Delsarte–Yudin and Cohn–Woo three-point bounds for 54 particles on the sphere S⁴ with the Gaussian core exp(−3r²)

N = 54 classical particles lie on the unit sphere in ℝ⁵, and r is the chord between two. The energy E sums exp(−3r²) over all 1431 pairs, and E₀ is its minimum.

Bounds are rounded outwards (lower ones down, upper ones up). The percentages that pairs and triples leave or close come from the printed bounds, and shares of the slack are rounded so that they add up.

With t = x·y = 1 − r²/2, a pair has f(t) = exp(6t − 6). The zonal polynomials of S⁴ are P₁ = t, P₂ = (5t² − 1)/4, P₃ = (7t³ − 3t)/4, P₄ = (21t⁴ − 14t² + 1)/8, P₅ = (33t⁵ − 30t³ + 5t)/8, P₆ = (429t⁶ − 495t⁴ + 135t² − 5)/64, P₇ = (715t⁷ − 1001t⁵ + 385t³ − 35t)/64, … By the addition theorem, each structure factor S_k = 1 + (1/27) Σ_pairs P_k(t) is a sum of squares. For h = Σ c_k P_k,
E = 1458 c₀ − 27 h(1) + Σ_pairs (f − h) + 27 Σ_(k≥1) c_k S_k,
so E₀ ≥ 1458 c₀ − 27 h(1) if h ≤ f and c₁, c₂, … ≥ 0.

Where should h touch f? The uniform moments are ⟨t^j⟩ = 0, 1/5, 0, 3/35, 0, 1/21, 0, … If S₁ to S_m vanished, a particle's 53 partners would have Σ t^j = 54⟨t^j⟩ − 1 = −1, 49/5, −1, 127/35, −1, 11/7, −1, … up to j = m. Rule m, the Gauss or Radau quadrature for these sums, puts w partners at each root t of a polynomial. As f's derivatives are nonnegative, its Hermite interpolant there is an h ≤ f. Each has c_k ≥ 0, and proves E₀ ≥ 27 Σ w f. The last column is the rule's own 1 + Σ w P_(m+1)(t), which no real configuration can make negative. All entries are calculated from the unrounded t and w.
m | polynomial | t (w) | f(t) | lower bound | S_(m+1)
1 | 53t + 1 | −0.019 (53) | 0.002213 | 3.1 | −12
2 | (t + 1)(65t − 11) | −1 (8.53), 0.169 (44.47) | 6.144×10⁻⁶, 0.006842 | 8.2 | −13
3 | 60t² + 5t − 11 | −0.472 (25.1), 0.389 (27.9) | 0.0001461, 0.02551 | 19.31 | −4.6
4 | (t + 1)(77t² − 12t − 11) | −1 (2.35), −0.308 (28.68), 0.464 (21.96) | 6.144×10⁻⁶, 0.0003906, 0.04008 | 24.06 | −4.0
5 | 119t³ + 35t² − 41t − 5 | −0.700 (9.83), −0.115 (26.12), 0.521 (17.05) | 3.708×10⁻⁵, 0.001243, 0.05659 | 26.935 | −0.46
6 | (t + 1)(63t³ + 14t² − 21t − 2) | −1 (0.36), −0.656 (10.75), −0.092 (25.29), 0.526 (16.61) | 6.144×10⁻⁶, 4.829×10⁻⁵, 0.001428, 0.05822 | 27.098 | 2.9
At m = 7, 21t⁴ + 105t³ + 21t² − 35t − 4 has a root outside (−1, 1). Rule 6 has S₈ = 3.6, S₉ = −1.5, S₁₀ = 0.21, S₁₁ = 1.3, S₁₂ = 1.4. Imposing S_k ≥ 0 up to k = 22 gives 27.160.

For an explicit h of degree 6, round the nodes to −1, −0.7, −0.7, −0.1, −0.1, 0.5, 0.5 (doubled where h is tangent). Calculated unrounded and shown to 6 decimals, f's divided differences are
order 0: 0.000006, 0.000037, 0.000037, 0.00136, 0.00136, 0.049787, 0.049787
order 1: 0.000103, 0.000223, 0.002205, 0.008162, 0.080711, 0.298722
order 2: 0.000399, 0.003304, 0.009928, 0.120915, 0.363352
order 3: 0.003228, 0.01104, 0.092489, 0.404062
order 4: 0.008681, 0.067874, 0.259644
order 5: 0.039462, 0.159809
order 6: 0.080231
h = 0.000006 + 0.000103(t + 1) + 0.000399(t + 1)(t + 0.7) + 0.003228(t + 1)(t + 0.7)² + 0.008681(t + 1)(t + 0.7)²(t + 0.1) + 0.039462(t + 1)(t + 0.7)²(t + 0.1)² + 0.080231(t + 1)(t + 0.7)²(t + 0.1)²(t − 0.5)
= 0.002392 + 0.013093t + 0.035432t² + 0.09494t³ + 0.197932t⁴ + 0.207947t⁵ + 0.080231t⁶
= 0.030265 + 0.103293 P₁ + 0.163084 P₂ + 0.162276 P₃ + 0.110669 P₄ + 0.050411 P₅ + 0.011969 P₆.
Here f − h = (t + 1)(t + 0.7)²(t + 0.1)²(t − 0.5)² f⁽⁷⁾(ξ)/5040 ≥ 0, h(1) = 0.631967 and E₀ ≥ 27.06.

Could real particles follow rule 6? Call its shells A, B, C, D. The polynomials ℓ_a = Σ ℓ_ak P_k that are 1 on shell a and 0 on the others are −0.0267 − 0.2 P₁ − 0.3733 P₂ − 1.2 P₃, 0.2826 − 0.2352 P₁ + 1.9738 P₂ + 2.4916 P₃, 0.3765 − 0.6741 P₁ − 2.8546 P₂ − 1.8039 P₃, 0.3676 + 1.1094 P₁ + 1.2541 P₂ + 0.5124 P₃. Sums of their products would be uniform averages, so a pair in shell c, at t, would carry 54 Σ ℓ_ak ℓ_bk P_k(t)/n_k − ℓ_a(1)δ_bc − ℓ_b(1)δ_ac triangles with the other sides a and b, where n_k = 1, 5, 14, 30 counts harmonics. The table uses the unrounded t and ℓ, and takes each triangle on one of its sides.
ab on c | Gram determinant | count
AA on A | −4 | 1.152
AB on A | −2.744 | −2.888
AC on A | −1.192 | 3.172
AD on A | −0.225 | −2.076
BB on A | −1.723 | 7.566
BC on A | −0.56 | −9.61
BD on A | −0.017 | 15.678
CC on A | −0.034 | 28.318
CD on A | −0.188 | 3.406
DD on A | −1.107 | −0.399
BB on B | −0.858 | −0.799
BC on B | 0.051 | 3.327
BD on B | 0.315 | 6.965
CC on B | 0.541 | 13.485
CD on B | 0.347 | 8.796
DD on B | −0.348 | 0.323
CC on C | 0.973 | 9.985
CD on C | 0.715 | 8.167
DD on C | 0.387 | 4.656
DD on D | 0.461 | 8.32
The count is negative for AB on A, AD on A, BC on A, DD on A and BB on B. The count is positive, although a negative determinant forbids the triangle, for AA on A, AC on A, BB on A, BD on A, CC on A, CD on A and DD on B.

For three distinct particles x, y, z let u = x·y, v = x·z, p = y·z − uv and q = (1 − u²)(1 − v²). The zonal polynomials of the azimuths about x become Q₀ = 1, Q₁ = p, Q₂ = (4p² − q)/3, Q₃ = 2p³ − pq, Q₄ = (16p⁴ − 12p²q + q²)/5, Q₅ = (16p⁵ − 16p³q + 3pq²)/3, … Averaged over triples, M_k[i, j] = 52⟨u^i v^j Q_k⟩ + ⟨u^(i+j) (1 − u²)^k⟩ is positive semidefinite, by the same addition theorem, and the Gram determinant requires q ≥ p². A semidefinite program adds this up to total degree D, and interval arithmetic verifies its bound.
D | moments | nearest shells t (w) with w > 0.06, uncertified | lower bound | seconds
12 | 101 | −0.74 (7), −0.43 (6.4), −0.18 (6.4), −0.03 (17), 0.53 (16.2) | 27.179 | 1.6
14 | 146 | …, −0.54 (3.2), −0.27 (9.5), −0.03 (17.4), 0.37 (1), 0.53 (15.4) | 27.231 | 2.8
16 | 203 | −0.59 (13.2), −0.07 (24), 0.53 (15.8) | 27.281 | 9.6
At D = 16 the partners aren't all resolved into sharp shells. Each t is a group's mean, and the rms spread about the means is 0.11.

The best of 1000 numerical descents has, numerically, 13 kinds of site, with t from −0.921 to 0.654. Its verified energy gives 27.281 ≤ E₀ ≤ 27.586. Random positions average 49.69, so the correlation energy (the amount that the upper bound saves) is 22.10. Pairs alone leave 1.9% of the correlation energy. Triples close 4.5% of that at D = 12, 16.7% at D = 14 and 28.4% at D = 16, leaving 1.4%.

At D = 16 the gain over pairs (uncertified) falls to 95% without M₀, 38% without M₁, 72% without M₂, 60% without M₃, 79% without M₄ and 83% without M₅. It stays above 95% without q ≥ p². These tests don't cover the other constraints. S₁ to S₁₀ are 0, 0, 0, 0.00021, 0.00039, 0.16, 3.2, 2.0, 0.18, 0.28 in the relaxed optimum (where 0 means under 10⁻⁴) and 1.1×10⁻⁷, 0.0010, 0.0042, 0.011, 0.019, 0.40, 3.0, 1.7, 0.27, 0.69 in the trial. On the trial, the certificate's slack comes from penalized triangles (35%), M₅ (18%), M₂ (14%), M₄ (14%), M₃ (10%), M₁ (6%) and smaller terms (3%).